Classical Heisenberg spins on the fcc lattice, with J₁, J₂, J₃ and J₄

The infinite fcc lattice consists of the integer points (x, y, z) with x + y + z even, with metric R² = x² + y² + z². Each site has a classical unit vector S in three dimensions, and H = Σ J Sᵢ·Sⱼ, counting each pair once, with couplings labelled by symmetry class.

class | R² | example | pairs per site
1 | 2 | (0,0,0) to (1,1,0) | 6
2 | 4 | (0,0,0) to (2,0,0) | 3
3 | 6 | (0,0,0) to (2,1,1) | 12
4 | 8 | (0,0,0) to (2,2,0) | 6

Bound the ground-state energy per site, E₀, for (J₁, J₂, J₃, J₄) = (−10, 3, 6, 10), (20, −4, 18, 15), (−4, 1, 2, 1) and (20, −8, −3, −1).

Decimal bounds are rounded outwards (lower ones down, upper ones up). The field that saturates the spins is rounded up, and gaps come from the printed bounds.

The Luttinger–Tisza method relaxes |S| = 1 on every site to ⟨|S|²⟩ = 1 on average. The energy is then a quadratic form in Fourier modes, so E₀ ≥ min λ(k), where λ is Λ = ½ Σ J e^(ik·r), summed over the separations r. Here k·r = ux + vy + wz.
Λ = 2J₁(cos u cos v + cos u cos w + cos v cos w) + J₂(cos 2u + cos 2v + cos 2w) + 4J₃(cos 2u cos v cos w + cos u cos 2v cos w + cos u cos v cos 2w) + 2J₄(cos 2u cos 2v + cos 2u cos 2w + cos 2v cos 2w)

Symmetric points of the zone give:
k₁ = (0°, 0°, 0°): 6J₁ + 3J₂ + 12J₃ + 6J₄
k₂ = (180°, 0°, 0°): 3J₂ + 6J₄ − 2J₁ − 4J₃
k₃ = (180°, 90°, 0°): J₂ + 4J₃ − 2J₁ − 2J₄
k₄ = (90°, 90°, 90°): 6J₄ − 3J₂

For (−10, 3, 6, 10), in terms of each class's mean C = ⟨Sᵢ·Sⱼ⟩, the energy per site is E = −60C₁ + 9C₂ + 72C₃ + 60C₄ ≥ −201. A squared sum of the spins a, b, c, … of a cluster is never negative, and averaging it over the cluster's symmetry images constrains these means. Brackets give the classes of its pairs. Elaborate squares can do better than simple ones, but are listed only where they match the best bound from λ.
On the centred triangle a (0,1,−1), b (−1,−1,0), c (0,0,0), d (1,0,1) [ac, bc, cd in class 1; ab, ad, bd in 3], ⟨|a + b − c + d|²⟩ = 4 − 6C₁ + 6C₃, so L₁ = 2 − 3C₁ + 3C₃ ≥ 0.
On the 5-site cluster a (2,1,−1), b (0,0,0), c (1,1,0), d (0,2,0), e (2,1,1) [ac, bc, cd, ce in 1; ae, bd in 2; ab, ad, be, de in 3], L₂ = ⟨|a + b − c + d + e|²⟩ = 5 − 8C₁ + 4C₂ + 8C₃ ≥ 0.
On (1,2,−1), (0,0,0), (2,1,1) [all pairs in class 3], ⟨|a + b + c|²⟩ = 3 + 6C₃, so L₃ = 1 + 2C₃ ≥ 0.
On the regular tetrahedron a (0,0,0), b (2,2,0), c (2,0,2), d (0,2,2) [all pairs in class 4], ⟨|a + b + c + d|²⟩ = 4 + 12C₄, so L₄ = 1 + 3C₄ ≥ 0. So E + 261/4 = 14L₁ + (9/4)L₂ + 6L₃ + 20L₄ ≥ 0.
In floating point, λ = 81, 65, 27, 51 at the symmetric points. A numerical search suggests the line k = (q, 0, 0). Along it, with t = cos q, λ = 134t² + 8t − 61, which is least at t = −2/67, where it is −4095/67. The least found is −61.1194, at k = (91.7°, 0°, 0°). A grid of N steps along each reciprocal period misses at most B(2π/N)²/8, where B sums bounds on Λ's second derivatives in those phases. With B = 801, the grids N = 8, 64, 8192 (refined only where needed, in interval arithmetic) have the least λ = −61, −61, −61.1194, and so prove E₀ ≥ −122.8, −61.97, −61.1195, in 0.4 s.
Coplanar spins at azimuth k·r on the site at r, with k = (91.7°, 0°, 0°), all at polar angle 90° (as whenever none is given), have C = (0.31356, 0.33392, −0.35252, −0.33216) and E ≤ −61.1193. So −61.1195 ≤ E₀ ≤ −61.1193. Relative to the size of the upper bound, the gaps were 229% (bonds), 6.8% (squares) and 0.00033% (Luttinger–Tisza, all from the grid and rounding). The lower bound used only ⟨|S|²⟩ = 1, so it holds for every mode. The uniform mode has eigenvalue 81, so at magnetization M, E ≥ −61.1195 + 142.1195M², and a field h ≥ 284.24, which adds −hM, saturates the spins.

For (20, −4, 18, 15), E = 120C₁ − 12C₂ + 216C₃ + 90C₄ ≥ −438.
On a (0,0,0), b (2,2,0), c (0,1,1), d (1,2,1), e (2,0,2), f (1,1,2) [ac, bd, cd, cf, df, ef in 1; ad, af, bc, bf, ce, de in 3; ab, ae, be in 4], ⟨|a + b + c + d + e + f|²⟩ = 6 + 12C₁ + 12C₃ + 6C₄, so L₅ = 1 + 2C₁ + 2C₃ + C₄ ≥ 0.
On the square a (0,0,0), b (2,0,0), c (0,2,0), d (2,2,0) [ab, ac, bd, cd in 2; ad, bc in 4], ⟨|b + c − a − d|²⟩ = 4 − 8C₂ + 4C₄, so L₆ = 1 − 2C₂ + C₄ ≥ 0. So E + 122 = 16L₁ + 84L₅ + 6L₆ ≥ 0.
Here λ = 414, −34, −2, 102 at the symmetric points. A numerical search suggests the line k = (q, 0, 0). Along it, with t = cos q, λ = 256t² + 224t − 66, which is least at t = −7/16, where it is −115. The least found is −115, at k = (115.9°, 0°, 0°). With B = 1728, the grids N = 8, 64, 8192 have the least λ = −96.3919, −114.7059, −115.0000, and so prove E₀ ≥ −229.7, −116.8, −115.0002, in 0.3 s.
Coplanar spins with k = (115.9°, 0°, 0°) have C = (0.042132, 0.460531, −0.497337, −0.078939) and E ≤ −114.9998. So −115.0002 ≤ E₀ ≤ −114.9998. The gaps were 281% (bonds), 6.1% (squares) and 0.00035% (Luttinger–Tisza, all from the grid and rounding).

For (−4, 1, 2, 1), E = −24C₁ + 3C₂ + 24C₃ + 6C₄ ≥ −57.
On a (1,2,−1), b (0,0,0), c (2,0,0), d (1,1,0), e (0,1,1), f (2,1,1) [ad, bd, be, cd, cf, de, df in 1; bc, ef in 2; ab, ac, ae, af, bf, ce in 3], ⟨|2a + b + c − 2d + e + f|²⟩ = 12 − 20C₁ + 4C₂ + 20C₃, so L₇ = 3 − 5C₁ + C₂ + 5C₃ ≥ 0. So E + 17 = 3L₁ + 2L₄ + 3L₇ ≥ 0.
Here λ = 9, 9, 15, 3 at the symmetric points. A numerical search suggests the line k = (−q, 0, 180° + 2q). Along it, with t = cos q, λ = 32t⁶ + 64t⁵ − 56t⁴ − 64t³ + 50t² − 17, which is least at t = 0. The least found is −17, at k = (90°, 0°, 0°).
Coplanar spins with k = (90°, 0°, 0°) have C = (1/3, 1/3, −1/3, −1/3) and E = −17. So E₀ = −17. The gaps were 235% (bonds) and 0 (squares).

For (20, −8, −3, −1), E = 120C₁ − 24C₂ − 36C₃ − 6C₄ ≥ −186.
On the regular tetrahedron a (0,0,0), b (1,1,0), c (1,0,1), d (0,1,1) [all pairs in class 1], ⟨|a + b + c + d|²⟩ = 4 + 12C₁, so L₈ = 1 + 3C₁ ≥ 0.
On the octahedron a (1,0,−1), b (0,1,−1), c (0,0,0), d (2,2,0), e (2,1,1), f (1,2,1) [ab, ac, bc, de, df, ef in 1; ad, ae, bd, bf, ce, cf in 3; af, be, cd in 4], ⟨|a + b + c − d − e − f|²⟩ = 6 + 12C₁ − 12C₃ − 6C₄, so L₉ = 1 + 2C₁ − 2C₃ − C₄ ≥ 0. So E + 58 = 12L₆ + 28L₈ + 18L₉ ≥ 0.
Here λ = 54, −58, −58, 18 at the symmetric points. The least found is −58, at k₂ and k₃.
Collinear spins with k = (180°, 0°, 0°) have C = (−1/3, 1, −1/3, 1) and E = −58. So E₀ = −58. The gaps were 221% (bonds) and 0 (squares).